6 repelling beads joined by 5 springs into a comb with 3 teeth

Classical beads a to f move in a plane. Each of the springs ab, bc, cd, cf, de has the energy r²/2, and each of the 15 pairs of beads adds −ln r, r being their distance. Springs can cross. Enclose the lowest energy E₀.

Bounds are rounded outwards (lower ones down, upper ones up), the best c down, and energies in other dimensions up. Gaps come from the printed bounds.

For any w > 0, −ln r ≥ m(w) − wr²/2 with m = (1 + ln w)/2, and equality at w = 1/r². Giving each pair a weight w leaves Σ m(w) plus a quadratic form in the positions, with the matrix Ω = L − L(w), where L is the springs' graph Laplacian and L(w) that of the weights. So Ω ⪰ 0 proves E₀ ≥ Σ m(w).

Equal weights. The degrees are 1, 2, 3, 2, 1, 1, and det(λ − L) = λ(λ − 2)(λ² − 3λ + 1)(λ² − 5λ + 3). Its lowest nonzero root, 0.382, must cover the eigenvalue 6w of L(w), so w = 0.06366 (rounded down) and E₀ ≥ −13.16.

Paths. There are 5, 5, 4, 1 pairs at graph distances D = 1, 2, 3, 4. Try w = c/D². By Cauchy–Schwarz a pair's r² is at most D times the sum of r² along a shortest path, so it loads each spring there by c/D, shared equally among such paths. The loads, divided by c, are
bc cd: 1 + 3/2 + 3/3 + 1/4 = 3.75
cf: 1 + 2/2 + 2/3 = 2.6667
ab de: 1 + 1/2 + 2/3 + 1/4 = 2.4167
Loads up to 1 keep Ω ⪰ 0, so c ≈ 0.2667. The unrounded c gives m ≈ −0.1609, −0.8540, −1.2595, −1.5472 and E₀ ≥ −11.66. Testing Ω directly allows c = 0.3299, for −10.07.

Free weights. E is convex in the Gram matrix of the beads, so its minimum in 5 dimensions is easy to find, and its unrounded distances give the best w, here rounded down.
pairs | D | r | w | m
ab de | 1 | 1.498 | 0.445 | 0.0952
bc cd | 1 | 2.041 | 0.239 | −0.2156
cf | 1 | 1.477 | 0.458 | 0.1096
ac ce | 2 | 3.539 | 0.0798 | −0.7641
bd | 2 | 3.877 | 0.0665 | −0.8553
bf df | 2 | 2.870 | 0.121 | −0.5560
ad be | 3 | 5.326 | 0.0352 | −1.1734
af ef | 3 | 4.231 | 0.0558 | −0.9430
ae | 4 | 6.738 | 0.022 | −1.4084
Ω has the diagonal 0.362, 1.093, 1.904, 1.093, 0.362, 0.188, and exact elimination finds only the positive pivots 0.362, 0.243, 0.207, 0.04, 0.0007. So E₀ ≥ −9.268. Weights of 14 digits (<0.01 s) give −9.2537293, and with the best of 150 descents in 2D,
−9.2537293 ≤ E₀ ≤ −9.2537292.

Relative to the spring energy, which the virial theorem fixes at 7.5, the gap is 52% with equal weights, 32% with paths, 11% with the best c and under 0.0001% with free weights. The relaxed optimum spans 2 dimensions (numerically), with Σx² = 30.2, 4.70 along its principal axes. In 1D the best found is −8.448.